Weighted clusters for a compass-type model on a 1/2-depleted body-centred cubic lattice, K = (1, 0.8)

Spins 1/2 with Pauli matrices σ = (X, Y, Z) sit on an infinite body-centred cubic lattice with 1/2 of its sites removed. Its 3D cell has four sites (A1, A2, B1, B2), and B1(0,1,−1) is B1 shifted by (0,1,−1) cells. Each cell's six bonds form two symmetry classes:
class 1, K₁ = 1: x-bonds A1–B2, A2–B1; y-bonds A1–B1(0,1,−1), A2–B2(−1,0,0) (making chains)
class 2, K₂ = 0.8: z-bonds A1–A2, A1–A2(0,0,−1) (making chains)
H = Σ K σᵞᵢσᵞⱼ counts each bond once. Here γ is the bond's own axis. Bound the ground-state energy per site, e.

Bounds are rounded outwards (lower ones down, upper ones up). Gaps and percentages come from the printed numbers.

Let k₁, k₂ be the means of ⟨σᵞσᵞ⟩ over each class. Then e = k₁ + 0.4 k₂. A symmetry that permutes the bonds' axes permutes X, Y and Z with them, by a rotation that includes time reversal if the permutation is odd. A site's half of its bonds splits by axis into anticommuting sums, with norms (0.5, 0.5, 0.8) at A1 and (0.5, 0.5) at B1. Their squares add, so e ≥ −(1/2)√(0.5² + 0.5² + 0.8²) − (1/2)√(0.5² + 0.5²) ≥ −0.8875.

Any state bounds e from above. These repeat a unit along the given cell vectors, perhaps with commuting or disjoint gates on top, so that interval arithmetic can evaluate them on the infinite lattice.
optimized unit | repeated by | e ≤
four unentangled spins | (1,0,0) (0,1,0) (0,0,1) | −0.5562
four spins with 6 commuting gates exp(−iθSᶻSᶻ), one a bond, in local axes | (1,0,0) (0,1,0) (0,0,1) | −0.6821
one 16-site cluster | (2,−2,1) (1,1,0) (0,0,1) | −0.6842
one 16-site cluster joined by four 4-site gates | (2,−2,1) (1,1,0) (0,0,1) | −0.7016

For Anderson's cluster bound, spread one cell's total couplings, 4 for k₁ and 1.6 for k₂, over the matching terms in a cluster, to make an operator W. Averaged over its symmetry copies, ⟨W⟩ = 4e in the ground state, so e ≥ λ/4 for its lowest eigenvalue λ. The weights can be tuned, and other terms added with weights that cancel over equivalent places, since neither changes that average. These are five of 46 clusters tried with tuned weights, each the best trade-off of bound and simplicity in its size range, except V, picked as a weaker contrast:
I, A1 with its four neighbours: A1, A2, A2(0,0,−1), B2, B1(0,1,−1)
II, B1 with its two neighbours and four further sites: B1, A2, A1(0,−1,1), A1(0,0,1), A2(0,−1,0), B2(−1,0,0), B2(0,−1,1)
III, a class-2 bond with its six neighbours: A1, A2, B2, B2(−1,0,0), B1, B1(0,1,−1), A1(0,0,1), A2(0,0,−1)
IV, A1 with its four neighbours and six further sites: A1, A2, A2(0,0,−1), B2, B1(0,1,−1), B1(0,0,−1), B2(−1,0,0), B1, B2(−1,0,−1), A1(0,0,1), A1(0,0,−1)
V, B1 with its two neighbours and eight further sites: B1, A2, A1(0,−1,1), A1(0,0,1), A2(0,−1,0), B2(−1,0,0), B2(0,−1,1), A1, A2(0,−1,1), A1(−1,0,0), A2(1,−1,1)

The table has certified lower bounds on e, with the number of free weights in brackets. The gap is from a row's best bound to the best trial state's energy, relative to that energy's magnitude, 0.7016.
cluster | sites | bonds by class | equal weights | tuned weights | added pair terms | added four-site terms | gap | seconds
I | 5 | 2+2 | −0.8125 | none free | −0.8125 (1) | none free | 16% | <0.1
II | 7 | 4+2 | −0.7972 | −0.7923 (1) | −0.7923 (5) | none free | 13% | 0.1
III | 8 | 4+3 | −0.7861 | −0.7785 (2) | −0.7785 (14) | not run | 11% | 0.2
IV | 11 | 6+4 | −0.7778 | −0.7698 (3) | −0.7698 (41) | not run | 9.7% | 2
V | 11 | 6+4 | −0.9070 | −0.7923 (3) | −0.7923 (34) | not run | 13% | 2
On IV, tuned weights close 10% of the gap from −0.7778 and added pair terms none. The 8 sites of III beat the 11 of V by 0.0138.

Number the sites of IV from 1 to 11. Each row's terms share its weight evenly.
for | terms | equal weight | mean in a ground state of that W | tuned weight
k₁ | 1–4, 1–5 | 4/3 | −0.647 | 2
k₁ | 2–7, 3–6 | 4/3 | −0.615 | 1
k₁ | 2–8, 3–9 | 4/3 | −0.615 | 1
k₂ | 1–2, 1–3 | 0.8 | −0.298 | 1.3
k₂ | 2–10, 3–11 | 0.8 | −0.462 | 0.3
Equal weights let k₂ be −0.462 on 2–10 but −0.298 on the equivalent 1–2. Tuning gives these two terms the weights 0.15 and 0.65, and both means become −0.339 in a mixture of the tuned W's lowest states. With these rounded weights, interval Cholesky factorization proves W ≥ −3.0796, so e ≥ −0.7699. The table's −0.7698 comes from a separate certificate, with the weights tuned to seven decimals.

The best lower bound is the table's entry for IV with tuned weights, whose certificate isn't printed. So −0.7698 ≤ e ≤ −0.7016, which is 0.1454 to 0.2136 below the unentangled state's −0.5562. Diagonalizing 16 sites with periods (1,1,0) (1,−1,1) (1,−1,−1) gives an uncertified −0.7697.
uncertified mean | optimum of cluster IV | best trial state | difference × coefficient in e
k₁ | −0.6341 | −0.5432 | 0.0909
k₂ | −0.3390 | −0.3960 | −0.0228
The last column adds up to 0.0681, which differs from cluster IV's gap of 0.0682 owing to rounding.

Retuning cluster IV, without added terms, at other values of K₂ gives these bounds, beside its uncertified means:
K₂ | e ≥ | k₁ | k₂
0.2 | −0.7107 | −0.70 | −0.07
0.4 | −0.7217 | −0.69 | −0.15
0.6 | −0.7410 | −0.67 | −0.24
1 | −0.8091 | −0.59 | −0.45
1.2 | −0.8592 | −0.53 | −0.55
1.6 | −0.9880 | −0.41 | −0.72
Used as a trial state at another K₂, the original ground state has energy e + (0.5 k₂)(K₂ − 0.8), which can't be below that row's bound. Since e ≤ −0.7016, K₂ = 1.6 gives k₂ ≥ (−0.9880 + 0.7016)/0.4 ≥ −0.716 and K₂ = 0.2 gives k₂ ≤ (−0.7107 + 0.7016)/(−0.3) ≤ 0.031.